Band bottom of a rhombohedral array of quantum dots with space group R3̄

A particle in the infinite continuum has H = −∇²/(4π²) + V. The cell is spanned by two unit vectors 120° apart and a perpendicular one of length 2, with extra translations (2/3, 1/3, 1/3) and (1/3, 2/3, 2/3). With centres in fractional coordinates, V = −3 in balls of radius 0.12 centred at (0, 0, 1/3) and (0, 0, 2/3); V = −3 in balls of radius 0.1 centred at (0, 0.35, 1/3), (0, 0.65, 2/3), (1/60, 1/3, 2/3), (1/60, 41/60, 0), (19/60, 1/3, 0) and (19/60, 59/60, 2/3); and V = 0 elsewhere. Bound its least energy E₀.

Bounds are rounded outwards (lower ones down, upper ones up), and each term in a sum's upper bound is rounded up. Percentage widths come from the printed numbers.

The balls fill f = 6×(4π/3)×0.12³/(2×√3/2) ≈ 0.025074 and 18×(4π/3)×0.1³/(2×√3/2) ≈ 0.043531 of the cell. So ⟨V⟩ ≈ −0.20582, its variance is σ² ≈ 0.5751, and −3 ≤ E₀ ≤ −0.2058. Wave vectors are listed in the reciprocal basis, so exp(2πi G·r) is periodic for integers G = (h, j, l) with j + l − h divisible by 3, and |G|² = (4/3)[h² + hj + j² + 0.1875l²]. The ground state is periodic, and every wave but the constant has kinetic energy t = |G|² ≥ 19/12. Temple's bound fails, since 19/12 − 3 doesn't exceed ⟨V⟩. Capping all those t at 19/12 lowers H to 19/12 + V minus 19/12 times the projector on the constant. So E is a lower bound if 19/12 + V − E is positive, with harmonic mean at least 19/12. At E = −1.6181 that mean is 1/(0.025074/(19/12 − 1.3819) + 0.043531/(19/12 − 1.3819) + 0.931395/(19/12 + 1.6181)) ≈ 1.58349.

The Fourier coefficients are V(G) = Σ V f F S, where F = 3(sin x − x cos x)/x³ at x = 2π|G| × radius, and S is the mean of exp(−2πi G·r) over the centres. Let w sum |V(G)|² over a set of equivalent G, so that by Parseval the w total σ². Off the constant, H ≥ t − 3, so by the Schur complement any E below −17/12 with Σ w/(t − 3 − E) ≤ ⟨V⟩ − E is a lower bound. Try E = −1.4224, with F and w calculated from unrounded values:

G | count | t | x | F | S | w | w/(t − 1.5776) ≤
(1, 0, 1) | 6 | 19/12 | 0.95, 0.79 | 0.913, 0.939 | −0.5, 0.029 | 0.00567145 | 0.98921
(0, 0, 3) | 2 | 2.25 | 1.13, 0.94 | 0.878, 0.914 | 1, 1 | 0.068735 | 0.10223
(0, 1, 2) | 6 | 7/3 | 1.15, 0.96 | 0.873, 0.911 | −0.5, 0.029 | 0.005176 | 0.00685
(1, 1, 0) | 6 | 4 | 1.51, 1.26 | 0.790, 0.851 | 1, −0.495 | 0.000120 | 0.00005
(1, 0, 4) | 6 | 16/3 | 1.74, 1.45 | 0.728, 0.805 | −0.5, 0.029 | 0.00354 | 0.00095
(0, 2, 1) | 6 | 67/12 | 1.78, 1.48 | 0.717, 0.796 | −0.5, −0.064 | 0.00676 | 0.00169
(2, −1, 3) | 6 | 6.25 | 1.88, 1.57 | 0.687, 0.774 | 1, −0.495 | 1.63×10⁻⁵ | 0.00001
(1, 1, 3) | 6 | 6.25 | 1.88, 1.57 | 0.687, 0.774 | 1, −0.495 | 1.63×10⁻⁵ | 0.00001

The remaining 0.48506, or 84% of σ², has t ≥ 19/3 and adds at most 0.10200. The total, 1.20300, is under ⟨V⟩ − E ≥ 1.21658, so E₀ ≥ −1.4224, which beats −1.6181.

Now keep all waves below t = Λ, and write [g] for a function's matrix in them. Schur's bound subtracts ([V²] − [V]²)/(Λ − 3 − E) from [V]. Capping the kinetic energy at Λ replaces [V] by [1/(Λ + V − E)]⁻¹ − Λ + E, since a positive g is at least [1/g]⁻¹. Either way, E is a lower bound if t plus that matrix has no eigenvalue below E.

waves | Λ | Ritz (upper) | Schur | capped | width/(⟨V⟩ − E₀) | time
1 | 19/12 | −0.20 | −1.79 | −1.62 | 1629% | 4 ms
15 | 4 | −0.24 | −0.73 | −0.61 | 424% | 4 ms
51 | 91/12 | −0.24 | −0.40 | −0.38 | 161% | 8 ms
155 | 16 | −0.284 | −0.315 | −0.312 | 32% | 28 ms
391 | 30.25 | −0.2917 | −0.3010 | −0.3004 | 10% | 0.2 s
999 | 667/12 | −0.2930 | −0.2970 | −0.2969 | 4.5% | 2.2 s

So −0.2969 ≤ E₀ ≤ −0.2930. The table's percentages take ⟨V⟩ − E₀ as 0.08718. From 155 waves on, the width falls about as Λ^−1.6. The Ritz state has kinetic energy 0.12, and 6.0% and 7.6% of its weight in the two sets of balls, which fill 2.5% and 4.4%.

Second-order perturbation theory has Σw/t ≈ 0.00358 + 0.03055 + 0.00222 + 0.00003 + 0.00066 + 0.00121 + 3×10⁻⁶ + 3×10⁻⁶, plus at most 0.07659. Its energy, in [−0.3207, −0.2440], isn't placed on either side of E₀ by these bounds.

At other strengths:

V scaled by | ⟨V⟩ | capped, one wave | E₀ from 391 waves
−1 | 0.2058 | 0.0722 | [0.1529, 0.1560]
0.25 | −0.0515 | −0.0884 | [−0.05610, −0.05574]
1 | −0.2058 | −1.6181 | [−0.3004, −0.2917]
4 | −0.8233 | −10.5404 | [−4.11, −3.76]